Consistent marginals for the spin-(1, ½) XXZ chain with single-ion anisotropy

Each cell n ∈ ℤ has spins aₙ and bₙ of lengths 1 and ½ (ħ = 1), and

H = Σₙ [aˣₙbˣₙ + aʸₙbʸₙ + bˣₙaˣₙ₊₁ + bʸₙaʸₙ₊₁ + 0.5 (aᶻₙbᶻₙ + bᶻₙaᶻₙ₊₁) + 0.25 (aᶻₙ)²].

Bound the ground-state energy per cell, e, by requiring a cluster's density matrix to look translation invariant.

Gaps and percentages come from the printed, rounded numbers, unless stated otherwise.

On the consecutive sites a₁, b₁, a₂, b₂, a₃ (written a₁…a₃), sharing each term equally among its copies gives

K = (1/2) (aˣ₁bˣ₁ + aʸ₁bʸ₁ + aˣ₂bˣ₂ + aʸ₂bʸ₂ + bˣ₁aˣ₂ + bʸ₁aʸ₂ + bˣ₂aˣ₃ + bʸ₂aʸ₃) + (1/4) (aᶻ₁bᶻ₁ + aᶻ₂bᶻ₂ + bᶻ₁aᶻ₂ + bᶻ₂aᶻ₃) + (1/12) [(aᶻ₁)² + (aᶻ₂)² + (aᶻ₃)²],

whose translates add up to H. The lowest sectors of K begin at −1.2324 for total Sᶻ = 0 (26 states), −1.175 for ±1 (22) and −0.994 for ±2 (13). So e ≥ −1.2324 (bounds are verified and rounded outwards). Averaged over translations, the true state has the same reduced density matrix (marginal) on a₁b₁a₂ and a₂b₂a₃, and minimizing ⟨K⟩ under that condition raises the bound to −1.2163. To see what matters, each row below requires one more operator to have the same mean on all its copies in the cluster. Each was picked for its gain and simplicity, from up to 13 tried at that step.

operator | copies' means in the previous optimal density matrix | e ≥ | part of the full gain so far | lost if only this row is dropped (from unrounded values)
aˣₙbˣₙ(aᶻₙ₊₁)² + aʸₙbʸₙ(aᶻₙ₊₁)² | −0.25, −0.12 | −1.2211 | 70% | 2%
bˣₙaˣₙ₊₁ + bʸₙaʸₙ₊₁ | −0.580, −0.618 | −1.2190 | 83% | 17%
(aᶻₙ)² | 0.369, 0.420, 0.407 | −1.2174 | 93% | 14%
aᶻₙbᶻₙ(aᶻₙ₊₁)² | −0.014, −0.020 | −1.2171 | 95% | 5%
{bₙ·aₙ, aₙ·aₙ₊₁} (anticommutator) | −1.415, −1.382 | −1.2165 | 99% | 3%

The multipliers of these conditions add terms that cancel between translates. Rounded, they give the certificate

K′ = 0.5 (aˣ₁bˣ₁ + aʸ₁bʸ₁) + 0.5 (aˣ₂bˣ₂ + aʸ₂bʸ₂) + 0.75 (bˣ₁aˣ₂ + bʸ₁aʸ₂) + 0.25 (bˣ₂aˣ₃ + bʸ₂aʸ₃) + 0.25 aᶻ₁bᶻ₁ + 0.25 aᶻ₂bᶻ₂ + 0.25 bᶻ₁aᶻ₂ + 0.25 bᶻ₂aᶻ₃ + 0.2 (aᶻ₂)² + 0.05 (aᶻ₃)² − 0.1 [aˣ₁bˣ₁(aᶻ₂)² + aʸ₁bʸ₁(aᶻ₂)²] + 0.1 [aˣ₂bˣ₂(aᶻ₃)² + aʸ₂bʸ₂(aᶻ₃)²] + 0.2 aᶻ₁bᶻ₁(aᶻ₂)² − 0.2 aᶻ₂bᶻ₂(aᶻ₃)² − 0.05 {b₁·a₁, a₁·a₂} + 0.05 {b₂·a₂, a₂·a₃}.

The lowest sectors of K′ begin at −1.2172 for total Sᶻ = 0, −1.193 for ±1 and −1.066 for ±2. So e ≥ −1.2172. The last row's −1.2165 uses the multipliers before rounding, and the full −1.2163 uses all the conditions, in separate certificates.

Matrix-product states of bond dimension χ give e ≤ −1.155 (χ = 2), −1.169 (χ = 4) and −1.171 (χ = 8 to 32). The best product state found has −0.883, so the correlation energy is about 0.288. The table's three lower bounds impose no condition, equal means for the terms of H, and equal marginals. The gap from the third to −1.171 is given relative to the correlation energy.

best cluster tried of each length | states | no condition | terms of H | marginals | gap | time
a₁b₁a₂ | 18 | −1.255 | −1.255 | −1.255 | 29% | 0.04 s
a₁…b₂ | 36 | −1.331 | −1.255 | −1.255 | 29% | 0.06 s
a₁…a₃ | 108 | −1.2324 | −1.2171 | −1.2163 | 16% | 0.1 s
a₁…b₃ | 216 | −1.252 | −1.203 | −1.200 | 10% | 0.2 s
a₁…a₄ | 648 | −1.205 | −1.193 | −1.192 | 7.3% | 1 s

Hence −1.192 ≤ e ≤ −1.171. The lower bound comes from the marginals on a₁…a₄, by a separate certificate that is not printed. On a₁…a₄, operators outside H close 5% of the gap left at −1.193.

uncertified mean | optimum on 5 spins | on 7 | trial state
aˣₙbˣₙ + aʸₙbʸₙ | −0.592 | −0.582 | −0.573
bˣₙaˣₙ₊₁ + bʸₙaʸₙ₊₁ | −0.592 | −0.582 | −0.573
aᶻₙbᶻₙ | −0.133 | −0.134 | −0.136
bᶻₙaᶻₙ₊₁ | −0.133 | −0.134 | −0.136
(aᶻₙ)² | 0.407 | 0.425 | 0.438
aˣₙbˣₙ(aᶻₙ₊₁)² + aʸₙbʸₙ(aᶻₙ₊₁)² | −0.195 | −0.207 | −0.216
aᶻₙbᶻₙ(aᶻₙ₊₁)² | −0.019 | −0.029 | −0.039
{bₙ·aₙ, aₙ·aₙ₊₁} | −1.399 | −1.345 | −1.309

The optimum has entropy under 0.01 bits on a₁…a₃ but 1.54 on a₁b₁a₂, a drop that no translation-invariant state can have. On a₁…a₄ the drop is 0.70 bits.

With coefficient g on O = (aᶻₙ)², equal marginals within a₁…b₃ and freshly optimized trial states with χ ≤ 16 give:

g | e ≥ | e ≤ | product state | gap | ⟨O⟩ at the optimum | in the trial state
0.125 | −1.254 | −1.228 | −0.939 | 9.0% | 0.441 | 0.465
0.25 | −1.200 | −1.171 | −0.883 | 10% | 0.418 | 0.438
0.375 | −1.149 | −1.118 | −0.830 | 11% | 0.397 | 0.413
0.5 | −1.101 | −1.068 | −0.781 | 11% | 0.377 | 0.389
0.75 | −1.011 | −0.976 | −0.693 | 12% | 0.340 | 0.345